A gap by homotopy, when a simple bound is too crude: 8 electrons in 6 orbitals of [H₂N···H···OCH₃]⁻ with H1 2.30 Å from N and 0.97 Å from O

The reacting complex [H₂N···H···OCH₃]⁻, with H1 2.30 Å from N and 0.97 Å from O, in a straight line. Bond lengths in Å: O–C 1.41. We keep 8 electrons in 6 delocalized RHF/cc-pVDZ orbitals, named by their main parts, and freeze the other 20. Filled in the mean field: 1 = σ(H1–O) + σ(O–C), 2 = σ(H1–O) − σ(O–C), 3 = p(O), 4 = sp(N). Empty: 5 = σ*(O–C) − σ*(H1–O), 6 = σ*(O–C) + σ*(H1–O).
H = Σ h_pq E_pq + ½ Σ (pq|rs) (E_pq E_rs − δ_qr E_ps), where E_pq = a†_p↑ a_q↑ + a†_p↓ a_q↓. It is defined by these rounded integrals, in millihartree, with h_pq = h_qp and (pq|rs) = (qp|rs) = (rs|pq). Any others are small, and are set to zero.
h11 = −4598, h22 = −3939, h33 = −3862, h44 = −2065, h55 = −2831, h66 = −2865, h12 = −95, h13 = 2, h14 = 88, h15 = −665, h16 = 87, h23 = −1, h24 = 136, h25 = 216, h26 = 553, h34 = −31, h35 = −1, h36 = 3, h45 = 50, h46 = −110, h56 = −10
(11|11) = 804, (11|22) = 666, (11|33) = 667, (11|44) = 194, (11|55) = 613, (11|66) = 593, (22|22) = 654, (22|33) = 614, (22|44) = 189, (22|55) = 548, (22|66) = 584, (33|33) = 753, (33|44) = 176, (33|55) = 528, (33|66) = 550, (44|44) = 707, (44|55) = 193, (44|66) = 236, (55|55) = 550, (55|66) = 498, (66|66) = 594
(12|12) = 140, (13|13) = 85, (14|14) = 2, (15|15) = 128, (16|16) = 51, (23|23) = 30, (24|24) = 5, (25|25) = 70, (26|26) = 136, (34|34) = 1, (35|35) = 30, (36|36) = 17, (45|45) = 5, (46|46) = 10, (56|56) = 100
(11|12) = 13, (11|14) = −25, (11|15) = 164, (11|16) = −29, (11|23) = 1, (11|24) = −36, (11|25) = −26, (11|26) = −91, (11|34) = 8, (11|36) = −1, (11|45) = −20, (11|46) = 30, (11|56) = 10, (22|12) = 13, (22|14) = −18, (22|15) = 95, (22|16) = −21, (22|23) = 1, (22|24) = −36, (22|25) = −29, (22|26) = −104, (22|34) = 7, (22|45) = −15, (22|46) = 29, (22|56) = 23, (33|12) = 13, (33|14) = −21, (33|15) = 160, (33|16) = −31, (33|23) = 1, (33|24) = −36, (33|25) = −45, (33|26) = −156, (33|34) = 10, (33|36) = −1, (33|45) = −15, (33|46) = 32, (33|56) = 23, (44|12) = 24, (44|13) = −2, (44|14) = 10, (44|15) = −3, (44|16) = 17, (44|23) = −1, (44|24) = 32, (44|25) = −19, (44|26) = 15, (44|34) = −9, (44|36) = 1, (44|45) = 39, (44|46) = −51, (44|56) = −50, (55|12) = −41, (55|14) = −12, (55|15) = 81, (55|16) = −26, (55|24) = −25, (55|25) = 9, (55|26) = −44, (55|34) = 6, (55|45) = −15, (55|46) = 19, (55|56) = 53, (66|12) = 60, (66|14) = −15, (66|15) = 68, (66|16) = 8, (66|24) = −26, (66|25) = −52, (66|26) = −63, (66|34) = 5, (66|45) = −12, (66|46) = 26, (66|56) = −34
(12|14) = −10, (12|15) = 7, (12|16) = 7, (12|24) = −2, (12|25) = −37, (12|26) = −2, (12|46) = 6, (12|56) = −94, (13|14) = 1, (13|23) = 4, (13|34) = −4, (13|35) = 39, (13|36) = −9, (13|45) = 1, (14|15) = −10, (14|16) = 4, (14|24) = 3, (14|25) = 2, (14|26) = 8, (14|34) = −1, (14|35) = 1, (14|45) = 1, (14|46) = −2, (14|56) = 3, (15|16) = −14, (15|24) = −10, (15|25) = −37, (15|26) = −93, (15|34) = 3, (15|45) = −4, (15|46) = 10, (15|56) = −2, (16|24) = 6, (16|25) = −40, (16|26) = 33, (16|34) = −1, (16|45) = 3, (16|46) = −2, (16|56) = −32, (23|34) = −3, (23|35) = −4, (23|36) = −17, (24|26) = 14, (24|34) = −1, (24|45) = 3, (24|46) = −5, (24|56) = −6, (25|26) = 24, (25|45) = −2, (25|46) = −5, (25|56) = 47, (26|34) = −3, (26|45) = 1, (26|46) = −11, (26|56) = −28, (34|35) = −2, (34|36) = 2, (34|45) = −1, (34|46) = 1, (34|56) = 1, (35|36) = −2, (45|46) = −7, (45|56) = −2, (46|56) = −1

The aim is a proved window on the lowest singlet level, starting from an operator below H whose levels can be written down. The exact low levels and their states were computed first, by diagonalization. No proof relies on them, but they were used to pose the problem, and help to choose where to start, which bounds to try or keep and when to stop. A ket such as |22u2d0⟩ is the normalized, spin-adapted configuration with those occupations n1, n2, …, where u and d are single electrons that raise and lower the running spin by ½ (Condon–Shortley phases, creators in orbital order). Numbers are shown rounded, so 0.00 need not be exactly zero, and bounds are rounded outwards. Any number whose inputs aren't all shown comes from unrounded values, and a list of the lowest or largest may stop within a tie.

Setting up
E₁ ≤ E₂ ≤ … are the levels of H on the 105 singlet configurations of 8 electrons.
Measure energies from ⟨222200|H|222200⟩ = −16512. The mean field of |222200⟩, F_pq = h_pq + Σ_r n_r [(pq|rr) − ½(pr|rq)], has F11 = −967, F22 = −522, F33 = −311, F44 = −248, F55 = 700 and F66 = 847, with the rest at most 2 in size.
The lowest diagonal energies:
  |222200⟩ at 0
  ⟨22u2d0|H|22u2d0⟩ = F55 − F33 − (33|55) + 2(35|35) = 700 + 311 − 528 + 2·30 = 543
  ⟨22u20d|H|22u20d⟩ = F66 − F33 − (33|66) + 2(36|36) = 847 + 311 − 550 + 2·17 = 642
  |222ud0⟩ at 765, |2u22d0⟩ at 814

A trial state for E₁
Let ψ be the normalized lowest state in a trial space of selected configurations, with the mean μ (an upper bound), the residual r = (H − μ)ψ and the variance σ² = |r|². Select |222200⟩. Then μ = 0.0 and σ² = 77100. Adding a configuration f, with residual r and Δ = H_ff − μ, should lower μ by the second-order gain √(Δ²/4 + r²) − Δ/2 ≈ r²/Δ. Each addition cancels its share of σ², but brings new residuals.
Candidates to add:
  |202220⟩: r = 70, Δ = 1596, gain 3.1, share 6%
  |202202⟩: r = 136, Δ = 1922, gain 9.6, share 24%
  |ud2220⟩: r = 52, Δ = 2121, gain 1.3, share 4%
  |uu22dd⟩: r = 92, Δ = 2199.5, gain 3.8, share 11%
  |ud22ud⟩: r = 133, Δ = 2294.5, gain 7.7, share 23%
  |022220⟩: r = 128, Δ = 2492, gain 6.6, share 21%
  |022202⟩: r = 51, Δ = 2756, gain 0.94, share 3%
Add all but |ud2220⟩ and |022202⟩, the best five of these for μ. Then μ = −29.6 and σ² = 12000. If the first level is E and the second is at least β > μ, then ⟨(H − E)(H − β)⟩ ≥ 0 gives Temple's bound E ≥ μ − σ²/(β − μ), whose last term is the loss.

Dropping every square
For any occupations ν, put ρ_pp = n_p − ν_p and, for p < q, ρ_pq = E_pq + E_qp. With a and b running over these pairs, H = c + Σ u_a ρ_a + W, where W = ½ Σ (a|b) ρ_a ρ_b and u_pq = h_pq + Σ_r [ν_r (pq|rr) − ½(pr|rq)]. Any part of W with a positive definite matrix is a sum of squares and can be dropped, as in Onsager's argument.
Take ν from |222200⟩, so that u_pq = F_pq + ½ Σ_r (ν_r − 1)(pr|rq):
  u11 = −967 + ½(804 + 140 + 85 + 2 − 128 − 51) = −541
  u22 = −522 + ½(140 + 654 + 30 + 5 − 70 − 136) = −210.5
  u33 = −311 + ½(85 + 30 + 753 + 1 − 30 − 17) = 100
  u44 = −248 + ½(2 + 5 + 1 + 707 − 5 − 10) = 102
  u55 = 700 + ½(128 + 70 + 30 + 5 − 550 − 100) = 491.5
  u66 = 847 + ½(51 + 136 + 17 + 10 − 100 − 594) = 607
  u15 = 0 + ½(164 − 37 + 39 + 1 − 81 + 32) = 59
  u16 = 1 + ½(−29 − 2 − 9 − 2 + 2 − 8) = −23
  u26 = 0 + ½(7 − 104 − 17 − 5 − 47 + 63) = −51.5
  u45 = 1 + ½(−10 − 2 + 39 + 15 + 1) = 22.5
  u46 = 1 + ½(4 + 14 + 2 − 51 + 2 − 26) = −26.5
  u12 = 16.5, u13 = −1.5, u14 = −6.5, u23 = 2.5, u24 = −1, u25 = −1, u35 = −0.5, u36 = 1, u56 = −8
There W has the mean ½ Σ (pq|pq)⟨ρ_pq²⟩ = 128 + 51 + 70 + 136 + 30 + 17 + 5 + 10 = 447, so c = −447. The rounded matrix (a|b) is positive definite, by an exact check, once 1 is added to each (pq|pq) with p < q. As ρ_pq² ≤ 4, this shows that W ≥ −½·1·4·15 = −30. That leaves the one-electron operator 622 + Σ u_pq E_pq. Rotating the orbitals to diagonalize u turns its diagonal into −545.6, −213.1, 99.6, 100.0, 495.1 and 613.0. The lowest fillings in this sector:
  222200, one singlet: 622 − 2·545.6 − 2·213.1 + 2·99.6 + 2·100.0 = −496.2
  222110, one singlet: −496.2 − 100.0 + 495.1 = −101.1
  221210, one singlet: −496.2 − 99.6 + 495.1 = −100.7
  222101, one singlet: −496.2 − 100.033 + 612.98 = 16.7
  221201, one singlet: −496.2 − 99.6 + 613.0 = 17.2
  212210, one singlet: −496.2 + 213.1 + 495.1 = 212.0
  222020, one singlet: −496.2 − 2·100.0 + 2·495.1 = 294.0
So E₁ ≥ −497, E₂ ≥ −102, E₅ ≥ 17 and E₆ ≥ 212. With β = −102, which isn't above μ, there's no bound yet.

Putting the squares back gradually
Call that one-electron operator B. As V = H − B ≥ 0, every level of H(s) = B + sV rises with s. So start from a level of B that is high enough, and raise s, so that the level below rises towards it. A lower bound on that level there holds for all larger s, which leaves one level fewer to follow (Goerisch's and Plum's homotopy).
The eigenvalues θ₁ ≤ θ₂ ≤ … of H in a trial space of selected configurations (Ritz values) bound the levels from above. Their unit vectors φ_k, with the largest coefficient positive, have residuals r_k = (H − θ_k)φ_k outside that space. Lehmann's bound is Temple's for m states at once. If level m + 1 is at least β > θ_m, then levels 1 to m are at least the eigenvalues, in order, of the matrix L_kl = θ_k δ_kl − r_k·r_l/√((β − θ_k)(β − θ_l)). For every s, select the 85 configurations with at most three electrons moved from |222200⟩. Each bound is L's top eigenvalue. At each stage, scan all the remaining s up to 1, in steps of 0.02, and take the one with the highest bound plus 15s, which favours long steps. The rows show that s, up to two others near it and the one nearest the estimate. The homotopy was run from each of B's levels 3 to 8, in each of two trial spaces. The run below was picked, among those of at most four stages that raise s at least twice, for a wide gap at a low cost. A run with more stages reached β = 208 (computed).
At s = 0, θ₅ = 17 belongs to 0.97|222u0d⟩ − 0.16|22u20d⟩ + …, in which ⟨V⟩ = 868. So it should reach β = 212 near s = 195/868 = 0.22. From the scan:
  s = 0.16: θ₅ = 153.5, L55 = 153.5 − 12.1/58.5 = 153.3, level 5 ≥ 153
  s = 0.22: θ₅ = 203.5, L55 = 203.55 − 22.5/8.45 = 200.9, level 5 ≥ 200
  s = 0.26: θ₅ = 236.7, too far
Take s = 0.22, so E₅ ≥ 200.
At s = 0.22, θ₄ = 160 belongs to 0.99|22u20d⟩ − 0.12|22u2d0⟩ + …, in which ⟨V⟩ = 628. So it should reach β = 200 near s = 0.22 + 40/628 = 0.28. From the scan:
  s = 0.22: θ₄ = 160.2, L44 = 160.2 − 6.70/39.8 = 160.0, level 4 ≥ 160
  s = 0.24: θ₄ = 172.7, L44 = 172.72 − 6.87/27.3 = 172.5, level 4 ≥ 172
  s = 0.28: θ₄ = 197.5, L44 = 197.53 − 7.72/2.47 = 194.4, level 4 ≥ 194
Take s = 0.28, so E₄ ≥ 194.
At s = 0.28, θ₃ = 137 belongs to 0.99|222ud0⟩ + 0.09|2u2udd⟩ + …, in which ⟨V⟩ = 823. So it should reach β = 194 near s = 0.28 + 57/823 = 0.35. From the scan:
  s = 0.32: θ₃ = 169.5, L33 = 169.46 − 49.7/24.5 = 167.4, level 3 ≥ 167
  s = 0.34: θ₃ = 185.8, L33 = 185.79 − 56.0/8.21 = 178.97, level 3 ≥ 178
  s = 0.36: θ₃ = 202.1, too far
Take s = 0.34, so E₃ ≥ 178.
At s = 0.34, θ₂ = 120 belongs to 0.99|22u2d0⟩ + 0.14|22u20d⟩ + …, in which ⟨V⟩ = 612. So it should reach β = 178 near s = 0.34 + 58/612 = 0.435. From the scan:
  s = 0.34: θ₂ = 119.7, L22 = 119.7 − 11.3/58.3 = 119.5, level 2 ≥ 119
  s = 0.38: θ₂ = 144.0, L22 = 143.97 − 21.5/34.0 = 143.3, level 2 ≥ 143
  s = 0.42: θ₂ = 168.0, L22 = 168.0 − 39.0/10.0 = 164.1, level 2 ≥ 164
  s = 0.44: θ₂ = 179.9, too far
Take s = 0.42, so E₂ ≥ 164.

Closing the window on E₁
With β = 164, E₁ ≥ −29.6 − 12000/194 = −92. From here, aim for a window of at most 2 on E₁.

Improving the trial state for E₁
The largest |r| are 56 on |ud2220⟩, 48 on |022202⟩ and 46 on |ud2202⟩. Totals above each cut:
  above 20: six configurations, gain 4.4, share 84%
  above 10: 12 configurations, gain 5.0, share 95%
  above 5: 19 configurations, gain 5.3, share 99%
  above 3: 24 configurations, gain 5.3, share 99.5%
This step's goal is to bring the window on E₁ below 1.8. Of the cuts on |r| that were tried (50, 30, 20, 10 and 5), take the highest that meets the goal. Add all above 5, and then any whose new residuals are above it, which takes the trial space from six to 29 configurations. Then μ = −35.09 and σ² = 109. So E₁ ≥ −35.09 − 109/199 = −35.64.

Result
So E₁ lies in [−35.64, −35.09], a window of 0.55. Diagonalization gives E₁ = −35.149 and E₂ = 489 (computed).

A second case: 9 electrons in a doublet, with the same Hamiltonian

The aim is a proved window on the lowest doublet level, starting from an operator below H whose levels can be written down. Again the exact levels and states were used to pose the problem, and help to choose where to start, which bounds to try or keep and when to stop.

Setting up
E₁ ≤ E₂ ≤ … are the levels of H on the 70 doublet configurations of 9 electrons.
Measure energies from ⟨2222u0|H|2222u0⟩ = −15812. The mean field of |2222u0⟩ has F11 = −418, F22 = −9, F33 = 202, F44 = −57.5, F55 = 975, F66 = 1295, F12 = −24.5, F15 = 40.5, F16 = −24, F24 = −23, F26 = −67.5, F46 = 21 and F56 = 27.5, with the rest at most 9 in size.
The lowest diagonal energies:
  |2222u0⟩ at 0
  ⟨22220u|H|22220u⟩ = F66 − F55 + ½(55|55) − (55|66) + ½(56|56) = 1295 − 975 + ½·550 − 498 + ½·100 = 147
  ⟨22u220|H|22u220⟩ = F55 − F33 + ½(55|55) − (33|55) + ½(35|35) = 975 − 202 + ½·550 − 528 + ½·30 = 535
  ⟨22u2du|H|22u2du⟩ = F66 − F33 − (33|66) + 1.5(35|35) + ½(36|36) = 1295 − 202 − 550 + 1.5·30 + ½·17 = 596.5

A trial state for E₁
Select |2222u0⟩. Then μ = 0.0 and σ² = 61200.
Candidates to add:
  |2u22ud⟩: r = 54, Δ = 989, gain 2.9, share 5%
  |2u22du⟩: r = 98, Δ = 893, gain 11, share 16%
  |2022u2⟩: r = 136, Δ = 1792, gain 10, share 30%
  |u22220⟩: r = −81, Δ = 1119, gain 5.8, share 11%
  |uu222d⟩: r = 65, Δ = 1987.5, gain 2.1, share 7%
  |ud222u⟩: r = −94, Δ = 2080.5, gain 4.2, share 14%
  |0222u2⟩: r = 51, Δ = 2554, gain 1.0, share 4%
Add all but |uu222d⟩ and |0222u2⟩, the best five of these for μ. Then μ = −30.66 and σ² = 14100. Choosing by share gives μ = −29.9, σ² = 14000.

Dropping every square
Take ν from |2222u0⟩, so that u_pq = F_pq + ½ Σ_r (ν_r − 1)(pr|rq):
  u11 = −418 + ½(804 + 140 + 85 + 2 − 51) = 72
  u22 = −9 + ½(140 + 654 + 30 + 5 − 136) = 337.5
  u33 = 202 + ½(85 + 30 + 753 + 1 − 17) = 628
  u44 = −57.5 + ½(2 + 5 + 1 + 707 − 10) = 295
  u55 = 975 + ½(128 + 70 + 30 + 5 − 100) = 1041.5
  u66 = 1295 + ½(51 + 136 + 17 + 10 − 594) = 1105
  u15 = 40.5 + ½(164 − 37 + 39 + 1 + 32) = 140
  u16 = −24 + ½(−29 − 2 − 9 − 2 − 8) = −49
  u26 = −67.5 + ½(7 − 104 − 17 − 5 + 63) = −95.5
  u46 = 21 + ½(4 + 14 + 2 − 51 − 26) = −7.5
  u12 = −24.5, u13 = −1.5, u14 = −18.5, u23 = 2.5, u24 = −26, u25 = 8, u34 = 6, u35 = −0.5, u36 = 1, u45 = 7.5, u56 = 45
There W has the mean ½ Σ (pq|pq)⟨ρ_pq²⟩ = ½·128 + 51 + ½·70 + 136 + ½·30 + 17 + ½·5 + 10 + ½·100 = 380.5, so c = −380.5. The rounded matrix (a|b) is positive definite, by an exact check, once 1 is added to each (pq|pq) with p < q. As ρ_pq² ≤ 4, this shows that W ≥ −½·1·4·15 = −30. That leaves the one-electron operator −4117 + Σ u_pq E_pq. Rotating the orbitals to diagonalize u turns its diagonal into 44.1, 342.3, 628.1, 283.8, 1043.5 and 1137.1. The lowest fillings in this sector:
  222210, one doublet: −4117 + 2·44.06 + 2·342.33 + 2·628.13 + 2·283.836 + 1043.54 = −476.75
  222201, one doublet: −476.8 − 1043.5 + 1137.1 = −383.2
  221220, one doublet: −476.75 − 628.1 + 1043.54 = −61.3
  221211, two doublets: −476.8 − 628.1 + 1137.1 = 32.2
  221202, one doublet: −476.8 − 628.1 − 1043.5 + 2·1137.1 = 125.8
  212220, one doublet: −476.75 − 342.3 + 1043.54 = 224.5
So E₁ ≥ −477, E₂ ≥ −384, E₅ ≥ 32 and E₆ ≥ 125. With β = −384, which isn't above μ, there's no bound yet.

Putting the squares back gradually
For every s, select the 50 configurations with at most two electrons moved from |2222u0⟩. The homotopy was run from each of B's levels 3 to 8. The run below was picked, among those of at most four stages that raise s at least twice, for a wide gap at a low cost. A run with more stages reached β = 77 (computed).
At s = 0, θ₅ = 33 belongs to 0.55|22u202⟩ − 0.55|22u220⟩ + …, in which ⟨V⟩ = 690. So it should reach β = 125 near s = 92/690 = 0.13. From the scan:
  s = 0.1: θ₅ = 103.0, L55 = 103.0 − 150/22.0 = 96.2, level 5 ≥ 96
  s = 0.12: θ₅ = 117.3, L55 = 117.3 − 97.7/7.70 = 104.6, level 5 ≥ 104
  s = 0.14: θ₅ = 131.6, too far
  s = 0.16: θ₅ = 146.0, too far
Take s = 0.12, so E₅ ≥ 104. There θ₄ = 100.7 leaves no room for another step, but the same matrix gives E₄ ≥ 93.
At s = 0.12, θ₃ = 19 belongs to 0.86|22u220⟩ − 0.42|22u2ud⟩ + …, in which ⟨V⟩ = 638. So it should reach β = 93 near s = 0.12 + 74/638 = 0.24. From the scan:
  s = 0.18: θ₃ = 56.3, L33 = 56.34 − 300/36.7 = 48.2, level 3 ≥ 48
  s = 0.2: θ₃ = 68.5, L33 = 68.5 − 418/24.5 = 51.4, level 3 ≥ 51
  s = 0.22: θ₃ = 80.5, L33 = 80.49 − 554.6/12.51 = 36.2, level 3 ≥ 36
  s = 0.24: θ₃ = 92.3, L33 = 92.34064 − 707.7/0.65936 = −981.0, the other entries lift the top eigenvalue to −260.8, level 3 ≥ −261
Take s = 0.2, so E₃ ≥ 51.
At s = 0.2, θ₂ = −281 belongs to 0.93|22220u⟩ + 0.31|2222u0⟩ + …, in which ⟨V⟩ = 506. So it should reach β = 51 near s = 0.2 + 332/506 = 0.86. From the scan:
  s = 0.74: θ₂ = −16.4, L22 = −16.4 − 221/67.4 = −19.7, level 2 ≥ −20
  s = 0.8: θ₂ = 11.8, L22 = 11.76 − 205/39.2 = 6.5, level 2 ≥ 6
  s = 0.86: θ₂ = 39.7, L22 = 39.67 − 184.7/11.33 = 23.4, level 2 ≥ 23
Take s = 0.86, so E₂ ≥ 23.

Closing the window on E₁
With β = 23, E₁ ≥ −30.66 − 14100/53.7 = −294. From here, aim for a window of at most 1 on E₁.

Improving the trial state for E₁
The largest |r| are 53 on |ud22u2⟩, 50 on |uu222d⟩ and 45 on |0222u2⟩. Totals above each cut:
  above 30: five configurations, gain 4.9, share 67%
  above 20: nine configurations, gain 6.9, share 85%
  above 10: 18 configurations, gain 8.1, share 98%
  above 3: 24 configurations, gain 8.5, share 99.8%
This step's goal is to bring the window on E₁ below 0.92. Of the cuts on |r| that were tried (50, 30, 20, 10, 5 and 3), take the highest that meets the goal. Add all above 3, and then any whose new residuals are above it, which takes the trial space from six to 32 configurations. Then μ = −38.93 and σ² = 36.5. So E₁ ≥ −38.934 − 36.5/61.9 = −39.53.

Result
So E₁ lies in [−39.53, −38.93], a window of 0.6. Diagonalization gives E₁ = −38.953 and E₂ = 104 (computed).